Bounds on the spin states of a linear trimer of face-sharing t₂g ions with 15 electrons

The cluster has nine orbitals and 15 electrons, with model parameters in eV:
- ions A and C: orbitals a, e and e′ at ε = 0, with e and e′ raised by 0.5; U = 2, J = 0.3
- ion B: orbitals a, e and e′ at ε = −2, with e and e′ raised by 0.5; U = 2, J = 0.3
Each atom has Σ εᵢnᵢ + U Σ nᵢ↑nᵢ↓, plus Kanamori's (U − 5J/2)nᵢnⱼ − 2J Sᵢ·Sⱼ + J(c†ᵢ↑c†ᵢ↓cⱼ↓cⱼ↑ + h.c.) for each pair of its orbitals. The hopping −t Σσ (c†ᵢσ cⱼσ + h.c.) has t = 1 for A(a)–B(a) and B(a)–C(a); t = −0.25 for A(e)–B(e), A(e′)–B(e′), B(e)–C(e) and B(e′)–C(e′).

E(S) is this finite model's lowest energy with total spin S, measured from 35.6 eV, the rounded minimum without hopping. Which spin is lowest, and how much of the Hilbert space does a proof need?

Bounds are rounded outwards (lower ones down, upper ones up). Unless stated otherwise, differences and percentages come from the printed numbers, and those marked ≤ are rounded up.

Write n(s) for an atom with n electrons and spin s. The atomic multiplets used below are
- A and C: 4(1) at 9.1 and 9.6; 4(0) at 9.7, 10.1, 10.2 and 11.2; 5(1/2) at 15.5 and 16; 6(0) at 23
- B: 4(1) at 1.6; 4(0) at 2.2; 5(1/2) at 5.5 and 6; 6(0) at 11

Sort the states of spin S into classes by the multiplet on each atom, merging classes that differ by a symmetry of the bond pattern. If a state's parts have lengths xₖ, then ⟨H⟩ ≥ Σ fₖxₖ² − 2Σ τₖₗxₖxₗ, where fₖ is class k's atomic energy and τₖₗ, for l < k, is the norm of the hopping between two classes. So this comparison matrix's lowest eigenvalue bounds E(S) from below. H also conserves the parity of the electron count in each of {A(a), B(a), C(a)}, {A(e), B(e), C(e)} and {A(e′), B(e′), C(e′)}, so each parity sector can have its own matrix, and E(S) is at least the least of their bounds. Numerically a lowest state lies in (odd, even, even) for S = 1/2 and (odd, odd, odd) for S = 3/2. There the matrix has 22 classes for S = 1/2 and 10 classes for S = 3/2, of which the table lists the main ones.

class | A B C | f | τ to earlier rows, S = 1/2 | τ to earlier rows, S = 3/2 | x² at the bound, S = 3/2 | true weight
1 | 5(1/2) 6(0) 4(1) | 15.5 + 11 + 9.6 − 35.6 = 0.5 | – | – | 0.616 | 0.616
2 | 5(1/2) 6(0) 4(1) | 16 + 11 + 9.1 − 35.6 = 0.5 | no such state | – | 0.010 | 0.010
3 | 5(1/2) 6(0) 4(0) | 15.5 + 11 + 10.2 − 35.6 = 1.1 | – | no such state | – | –
4 | 5(1/2) 6(0) 4(0) | 16 + 11 + 9.7 − 35.6 = 1.1 | – | no such state | – | –
5 | 5(1/2) 5(1/2) 5(1/2) | 15.5 + 6 + 15.5 − 35.6 = 1.4 | 1.22 to 1, 1.22 to 3 | 1.41 to 1 | 0.324 | 0.324
6 | 5(1/2) 5(1/2) 5(1/2) | 16 + 5.5 + 15.5 − 35.6 = 1.4 | 0.250 to 1, 0.250 to 3, 0.354 to 4 | 0.250 to 1, 0.354 to 2 | 0.028 | 0.028
7 | 5(1/2) 6(0) 4(0) | 1.5 | 0.320 to 6 | no such state | – | –
8 | 5(1/2) 5(1/2) 5(1/2) | 2.4 | 0.739 to 7 | no such state | – | –
9 | 6(0) 5(1/2) 4(1) | 23 + 5.5 + 9.6 − 35.6 = 2.5 | 0.250 to 1 | 0.250 to 1 | 0.010 | 0.010
10 | 6(0) 5(1/2) 4(1) | 23 + 6 + 9.1 − 35.6 = 2.5 | no such state | 1.00 to 2 | 0.002 | 0.002
11 | 5(1/2) 6(0) 4(0) | 2.6 | 0.151 to 6, 1.57 to 8 | no such state | – | –
12 | 6(0) 5(1/2) 4(0) | 3.1 | 0.250 to 3 | no such state | – | –
13 | 6(0) 4(1) 5(1/2) | 4.5 | 0.306 to 5, 1.00 to 6, 0.500 to 9, 0.866 to 12 | 0.354 to 5, 1.00 to 6, 1.00 to 9, 0.354 to 10 | 0.009 | 0.009
14 | 6(0) 4(0) 5(1/2) | 5.1 | 0.306 to 5, 1.00 to 6, 0.866 to 9, 0.500 to 12 | no such state | – | –
the rest | … | … | … | … | 0.001 | 0.001

With their entries unrounded, the whole matrices' lowest eigenvalues are at least −0.8225 and −0.6100. Next, keep all states below a cut in f. Alone they give an upper bound. Keeping their coupling to the rest, whose own block is replaced by floors from its comparison matrix, gives a lower bound. For S = 3/2 the cuts keep 22, 61 and 83 of 84 states. The last row is a verified diagonalization, and the others took 0.5 s in all.

method | E(1/2) | E(3/2)
classes by charge alone | ≥ −1.940 | ≥ −1.516
classes by multiplet | ≥ −0.841 | ≥ −0.610
classes by multiplet and parity | ≥ −0.826 | ≥ −0.610
cut at 1 eV | [−0.826, −0.156] | [−0.610, −0.174]
cut at 3 eV | [−0.651, −0.502] | [−0.610, −0.570]
cut at 6 eV | [−0.541, −0.539] | [−0.610, −0.609]
all states | [−0.5403, −0.5402] | [−0.6100, −0.6099]

For S = 3/2 the multiplet bound in the sector shown is tight to 10⁻⁶ eV before rounding. The ground state is a quartet, and the doublet is 69.6 to 69.8 meV higher. Given its upper bound, the rows down to the cut at 6 eV already exclude the other spin shown. Comparing the bounds by multiplet and parity with each other would wrongly favour S = 1/2.

With every hopping scaled, the bound by multiplet and parity and a numerical eigenvector give these brackets.

factor | E(1/2) | E(3/2) | width/|E(3/2)|
0.25 | [−0.01310, −0.01275] | [−0.01481, −0.01480] | ≤0.07%
0.5 | [−0.0562, −0.0504] | [−0.05736, −0.05735] | ≤0.02%
1.5 | [−2.217, −1.744] | [−1.38522, −1.38521] | ≤0.01%
2 | [−3.729, −3.103] | [−2.21116, −2.21115] | ≤0.01%